The saturation field of the spin-2 XXZ chain with biquadratic exchange

Each site n ∈ ℤ has a spin Sₙ of length 2 (ħ = 1), and

H = H₀ − h Sᶻ_total, with H₀ = Σₙ [SˣₙSˣₙ₊₁ + SʸₙSʸₙ₊₁ + 0.25 SᶻₙSᶻₙ₊₁ − 0.1 (Sₙ·Sₙ₊₁)²].

Bracket h_sat, the least h at which the polarized state is a ground state.

Bounds, and their ratios to the one-magnon threshold h₁, are rounded outwards (lower ones down, upper ones up). Those ratios and the excesses come from the printed numbers.

The polarized state has ⟨H₀⟩ = 0.25 × 4 − 0.1 × 16 = −0.6 per site. A magnon (one spin lowered by a step) of momentum k costs h + T(k), with T(k) = 0.6 + 2.4 cos k.

With u = cos k, h + T = h + 2.4u + 0.6. This is h + 3 at k = 0 and h − 1.8 at k = π. Over all k, the largest root in h occurs at k = π. Below it a magnon lowers the energy, so h_sat ≥ h₁ = 1.8, where h + T = 2.4(u + 1).

N magnons that change H₀ by E prove h_sat ≥ −E/N. A site named twice is lowered twice. On Bloch sums of the magnon pairs S₁S₁, S₁S₂, S₁S₃ and S₁S₄ with momentum 0, H₀ changes by [[−1.2, 1.8√6, 0, 0], [1.8√6, 0.15, 2.4, 0], [0, 2.4, 1.2, 2.4], [0, 0, 2.4, 1.2]], with lowest level at most −5.4368, so h_sat ≥ 2.7184, above h₁. Each row below limits the span from the first magnon to the last, in sites, which cramps the larger N.

N | greatest span | states | momentum | mean span | h_sat ≥ | above h₁?
2 | 48 | 49 | 0 | 0.7 | 2.7245 | yes
3 | 24 | 325 | π | 1.1 | 3.1759 | yes
4 | 12 | 455 | 0 | 1.8 | 3.3072 | yes
5 | 8 | 494 | π | 2.9 | 3.3337 | yes
6 | 6 | 449 | 0 | 3.6 | 3.3787 | yes

The six magnons favour S₁S₁S₂S₃S₃S₄ (3.1%), S₁S₂S₂S₃S₄S₄ (3.1%) and S₁S₁S₂S₃S₄S₄ (2.7%), with the rest spread over other configurations. A matrix-product state of bond dimension 16 has ⟨H₀⟩ ≤ −5.13970 and ⟨Sᶻ⟩ ≥ 0.75686 per site, which gives h_sat ≥ (−0.6 + 5.13970)/(2 − 0.75686) ≥ 3.6518.

From above, H is the sum of the translates of

K = Sˣ₁Sˣ₂ + Sʸ₁Sʸ₂ + (1/4) Sᶻ₁Sᶻ₂ − (1/10) (S₁·S₂)² − h[(1/2) (Sᶻ₁ + Sᶻ₂)],

whose polarized state lies below all its states with 1, 2, 3 and 4 magnons beyond h ≈ 1.800, 3.644, 4.246 and 3.876 respectively (no larger number needs more than the highest of these), so h_sat ≤ 4.246. Longer runs of sites, and added terms that cancel between translates, give these upper bounds:

cluster | equal shares | best terms added | excess over 3.6518 | time
S₁S₂ | 4.246 | 4.246 | 16% | 0.08 s
S₁S₂S₃ | 4.290 | 3.903 | 6.9% | 0.2 s
S₁…S₄ | 4.142 | 3.750 | 2.7% | 1 s

So 3.6518 ≤ h_sat ≤ 3.750, which is 2.0 to 2.1 times h₁. The lower bound comes from the matrix-product state, and the upper from the row S₁…S₄, by separate certificates that are not printed.